A ladder of bounds on the lowest ¹A₁, ³A₁ and ³B₂ levels of HeH₅⁵⁺ (triangle with its midpoints, R = 2 bohr)

Two electrons move in the continuum around fixed nuclei: H(1), H(2) and H(3) form an equilateral triangle of side 2R, and He, H(4) and H(5) are the midpoints of the sides opposite them, in that order, where R = 2. In atomic units Ĥ = h₁ + h₂ + 1/r₁₂, with h = −∇²/2 − 1/r_H(1) − 1/r_H(2) − 1/r_H(3) − 2/r_He − 1/r_H(4) − 1/r_H(5). Energies omit the nuclear repulsion, 5·1/2 + 4·2/2 + 2·1/3.464 + 2/3.464 + 3·1/4 ≈ 8.405. The point group is C2v, with H(1) at (0, 0, 2.47), H(2) at (0, 2.00, −0.99), He at (0, 0, −0.99) and H(4) at (0, −1.00, 0.74) and the others placed by symmetry. In each of the sectors ¹A₁ (totally symmetric), ³A₁ and ³B₂ (transforming like y), the levels are E₀ ≤ E₁ ≤ …, with each multiplet counted once. Enclose E₀.

Bounds are rounded outwards (lower ones and ρ down, upper ones up). Percentage gaps come from the printed numbers.

The simplest bound unites the centres. With the hydrogen-like g_A = −∇²/2 − 7/r_A, h = (1/7)g_H(1) + (1/7)g_H(2) + (1/7)g_H(3) + (2/7)g_He + (1/7)g_H(4) + (1/7)g_H(5), so dropping the repulsion and filling each g's shells gives at least −49 for singlets (1s²) and −30.625 for triplets (1s 2s). The states of h below −1.25 are counted by the eigenvalues above 1 of its Birman–Schwinger kernel. Expanding that in 1710 Sturmians, with a bound on the rest, shows that eigenvalue number 24 is at most 0.967, so there are only 23: 10×a₁ + 6×b₂ + 5×b₁ + 2×a₂. Gaussian orbitals |i⟩ approximate those, and b₁ + a₂ + 4×a₁ + 2×b₂ more allow for correlation. Bounds on their residuals prove h ≥ Σ eᵢ|i⟩⟨i| − 1.25(1 − P), where P projects on all 31. These are the main ones used below, with their radius about the centre of charge, their mean inverse distance from each kind of centre (which shows where they sit) and their e:

orbital | √⟨r²⟩ | ⟨1/r_H(1)⟩ | ⟨1/r_H(2)⟩ | ⟨1/r_He⟩ | ⟨1/r_H(4)⟩ | e
1a₁ | 1.23 | 0.31 | 0.50 | 1.91 | 0.55 | −4.338
2a₁ | 1.57 | 0.56 | 0.39 | 0.72 | 0.88 | −3.264
1b₂ | 1.83 | 0.35 | 0.60 | 0.60 | 0.69 | −3.034
3a₁ | 2.33 | 0.39 | 0.71 | 0.61 | 0.45 | −2.553
2b₂ | 2.2 | 0.39 | 0.55 | 0.50 | 0.70 | −2.388
4a₁ | 2.4 | 0.89 | 0.36 | 0.49 | 0.52 | −2.368
5a₁ | 2.7 | 0.34 | 0.41 | 0.58 | 0.38 | −1.907
3b₂ | 2.9 | 0.30 | 0.46 | 0.49 | 0.43 | −1.772

¹A₁ has 14·15/2 (a₁⊗a₁) + 8·9/2 (b₂⊗b₂) + 6·7/2 (b₁⊗b₁) + 3·4/2 (a₂⊗a₂) = 168 configurations. ³A₁ has 14·13/2 (a₁⊗a₁) + 8·7/2 (b₂⊗b₂) + 6·5/2 (b₁⊗b₁) + 3·2/2 (a₂⊗a₂) = 137 configurations. ³B₂ has 14·8 (a₁⊗b₂) + 6·3 (b₁⊗a₂) = 130 configurations. Without repulsion a configuration has its bare energy, the sum of its e. A state with an electron outside P is only known to lie above −4.338 − 1.25 = −5.588, a ceiling on every bound from these orbitals. Bazley's projection restores part of the repulsion: by Cauchy–Schwarz, 1/r₁₂ is at least the operator that is (Q r₁₂ Q)⁻¹ on a set Q of configurations and 0 elsewhere, so that replacement lowers every level.

Alone in Q, a configuration is lifted by 1/⟨r₁₂⟩, which is less than its true ⟨1/r₁₂⟩, while the others stay at their bare energies. The lowest few are:

sector | configuration | bare | ⟨r₁₂⟩ | bare + 1/⟨r₁₂⟩ | ⟨1/r₁₂⟩
¹A₁ | (1a₁)² | −4.338 − 4.338 = −8.676 | 1.158 | −7.81 | 1.19
¹A₁ | 1a₁ 2a₁ | −4.338 − 3.264 = −7.602 | 1.932 | −7.08 | 0.723
¹A₁ | 1a₁ 3a₁ | −4.338 − 2.553 = −6.891 | 2.303 | −6.46 | 0.576
¹A₁ | 1a₁ 4a₁ | −4.338 − 2.368 = −6.706 | 2.699 | −6.34 | 0.519
³A₁ | 1a₁ 2a₁ | −4.338 − 3.264 = −7.602 | 2.198 | −7.15 | 0.517
³A₁ | 1a₁ 3a₁ | −4.338 − 2.553 = −6.891 | 2.352 | −6.47 | 0.483
³A₁ | 1a₁ 4a₁ | −4.338 − 2.368 = −6.706 | 2.786 | −6.35 | 0.441
³A₁ | 1a₁ 5a₁ | −4.338 − 1.907 = −6.245 | 2.493 | −5.84 | 0.472
³B₂ | 1a₁ 1b₂ | −4.338 − 3.034 = −7.372 | 2.121 | −6.90 | 0.539
³B₂ | 1a₁ 2b₂ | −4.338 − 2.388 = −6.726 | 2.339 | −6.30 | 0.485
³B₂ | 2a₁ 1b₂ | −3.264 − 3.034 = −6.298 | 2.474 | −5.89 | 0.464
³B₂ | 1a₁ 3b₂ | −4.338 − 1.772 = −6.110 | 2.887 | −5.76 | 0.436

With Q made of all configurations of the lowest orbitals (57 s in all), each sector's first two levels are bounded as follows:

orbitals | size of Q in ¹A₁ | E₀ ≥ | E₁ ≥ | size of Q in ³A₁ | E₀ ≥ | E₁ ≥ | size of Q in ³B₂ | E₀ ≥ | E₁ ≥
1 | 1 | −7.813 | −7.602 | 0 | −7.602 | −6.891 | 0 | −7.372 | −6.726
2 | 3 | −7.798 | −7.031 | 1 | −7.147 | −6.891 | 0 | −7.372 | −6.726
3 | 4 | −7.794 | −7.029 | 1 | −7.147 | −6.891 | 2 | −6.900 | −6.726
4 | 7 | −7.780 | −7.022 | 3 | −7.147 | −6.706 | 3 | −6.894 | −6.726
6 | 10 | −7.777 | −7.020 | 4 | −7.146 | −6.706 | 6 | −6.891 | −6.295
9 | 21 | −7.764 | −7.003 | 12 | −7.130 | −6.466 | 10 | −6.890 | −6.294
13 | 38 | −7.759 | −6.994 | 25 | −7.125 | −6.460 | 23 | −6.875 | −6.291
23 | 94 | −7.752 | −6.988 | 71 | −7.122 | −6.451 | 70 | −6.872 | −6.279
27 | 126 | −7.741 | −6.982 | 99 | −7.119 | −6.450 | 90 | −6.872 | −6.278
31 | 168 | −7.722 | −6.964 | 137 | −7.114 | −6.443 | 130 | −6.865 | −6.273

For a normalized ψ of K symmetrized correlated Gaussians, λ = ⟨Ĥ⟩ is an upper bound and r = (Ĥ − λ)ψ is the residual. If λ < ρ ≤ E₁, then (Ĥ − E₀)(Ĥ − ρ) ≥ 0, which gives Temple's E₀ ≥ λ − ‖r‖²/(ρ − λ). Even with half its kinetic energy, h is certified to stay above −7.6. So with T the electrons' kinetic energy and any s > 0, Ĥ + c ≥ (T + s)/2 for c = 15.2 + s/2. Dividing the product by Ĥ + c discounts the residual's short wavelengths, and gives the weighted bound E₀ ≥ λ − μ(ρ + c)/(ρ − λ) for a certified μ ≥ 2⟨r|(T + s)⁻¹|r⟩. Both norms are rounded up far enough to cover the rounding of λ.

¹A₁ has ρ = −6.964, s = 5 and c = 17.7:

K | λ | ‖r‖² | μ | Temple's bound | weighted bound | seconds
2 | −7.516 | 6.15 | 0.183 | −18.7 | −11.076 | 0.2
4 | −7.593 | 4.79 | 0.0954 | −15.21 | −9.222 | 0.4
8 | −7.633 | 3.17 | 0.0449 | −12.38 | −8.354 | 0.9
16 | −7.651 | 2.17 | 0.0116 | −10.81 | −7.833 | 1.7
32 | −7.6566 | 1.07 | 0.00266 | −9.21 | −7.6979 | 4.0
64 | −7.65782 | 0.469 | 0.000476 | −8.334 | −7.66519 | 11
128 | −7.65801 | 0.221 | 6.81×10⁻⁵ | −7.977 | −7.65907 | 39

In the last row ρ − λ = 0.69401, so the weighted bound subtracts 6.81×10⁻⁵·10.736/0.69401 ≤ 0.00106.

³A₁ has ρ = −6.443, s = 5 and c = 17.7:

K | λ | ‖r‖² | μ | Temple's bound | weighted bound | seconds
2 | −6.960 | 5.42 | 0.177 | −17.5 | −10.814 | 0.1
4 | −7.044 | 3.83 | 0.0656 | −13.42 | −8.273 | 0.3
8 | −7.079 | 2.57 | 0.0343 | −11.12 | −7.687 | 0.7
16 | −7.096 | 1.89 | 0.0128 | −10.00 | −7.317 | 1.6
32 | −7.1024 | 1.04 | 0.00320 | −8.68 | −7.1571 | 3.9
64 | −7.1038 | 0.484 | 0.000617 | −7.837 | −7.1144 | 11
128 | −7.10414 | 0.253 | 9.32×10⁻⁵ | −7.487 | −7.10573 | 39

In the last row ρ − λ = 0.66114, so the weighted bound subtracts 9.32×10⁻⁵·11.257/0.66114 ≤ 0.00159.

³B₂ has ρ = −6.273, s = 5 and c = 17.7:

K | λ | ‖r‖² | μ | Temple's bound | weighted bound | seconds
2 | −6.674 | 4.61 | 0.183 | −18.2 | −11.889 | 0.1
4 | −6.767 | 3.54 | 0.101 | −13.94 | −9.104 | 0.3
8 | −6.823 | 3.06 | 0.0458 | −12.39 | −7.775 | 0.7
16 | −6.844 | 1.36 | 0.0128 | −9.23 | −7.101 | 1.6
32 | −6.8511 | 0.994 | 0.00356 | −8.58 | −6.9215 | 4.1
64 | −6.8526 | 0.446 | 0.000661 | −7.623 | −6.8657 | 12
128 | −6.85296 | 0.212 | 0.000103 | −7.219 | −6.85499 | 40

In the last row ρ − λ = 0.57996, so the weighted bound subtracts 0.000103·11.427/0.57996 ≤ 0.00203.

Here are the lower bounds together. In brackets is each one's gap to the best upper bound, relative to the ionization energy (the ion's ground energy, from a separate trial function, less this level's upper bound: −4.336 + 7.658 = 3.322 for ¹A₁, −4.336 + 7.104 = 2.768 for ³A₁, −4.336 + 6.852 = 2.516 for ³B₂).

method | ¹A₁ | ³A₁ | ³B₂
united centres | −49 (1244%) | −30.625 (850%) | −30.625 (945%)
bare | −8.676 (31%) | −7.602 (18%) | −7.372 (21%)
Bazley, one configuration | −7.813 (4.7%) | −7.147 (1.5%) | −6.901 (1.9%)
Bazley, 31 orbitals | −7.722 (1.9%) | −7.114 (0.36%) | −6.865 (0.48%)
Temple | −7.977 (9.6%) | −7.487 (14%) | −7.219 (15%)
weighted | −7.65907 (0.032%) | −7.10573 (0.057%) | −6.85499 (0.081%)
E₀ ∈ | [−7.65907, −7.65801] | [−7.10573, −7.10414] | [−6.85499, −6.85296]

³A₁ − ¹A₁ is in [0.55228, 0.55493], and the first row whose bound on ³A₁ proves that order is "bare". ³B₂ − ¹A₁ is in [0.80302, 0.80611], and the first row whose bound on ³B₂ proves that order is "bare". Adding at least 8.404 for the centres puts ¹A₁ above 0.744, at least 3.591 above separated ground-state He + H⁺ + H⁺ + H⁺ + H⁺ + H⁺ (at most −(2 − 5/16)² ≤ −2.847, by a screened 1s² trial function). Adding at least 8.404 for the centres puts ³A₁ above 1.298, at least 3.798 above separated ground-state He⁺ + H + H⁺ + H⁺ + H⁺ + H⁺ (−2 − 1/2 = −2.5). The lowest triplet is ³A₁, as the same methods give ³B₂ ≥ −6.85499, ³B₁ ≥ −6.303 and ³A₂ ≥ −5.794. The last trial functions have these means, which are not bounds (Σ runs over the electrons, and equivalent centres are averaged):

state | kinetic energy | r₁₂ | 1/r₁₂ | Σ1/r_H(1) | Σ1/r_H(2) | Σ1/r_He | Σ1/r_H(4)
¹A₁ | 2.737 | 1.56 | 0.849 | 0.664 | 0.994 | 3.101 | 1.195
³A₁ | 2.977 | 2.38 | 0.473 | 0.924 | 0.875 | 2.547 | 1.393
³B₂ | 2.769 | 2.29 | 0.494 | 0.662 | 1.087 | 2.399 | 1.241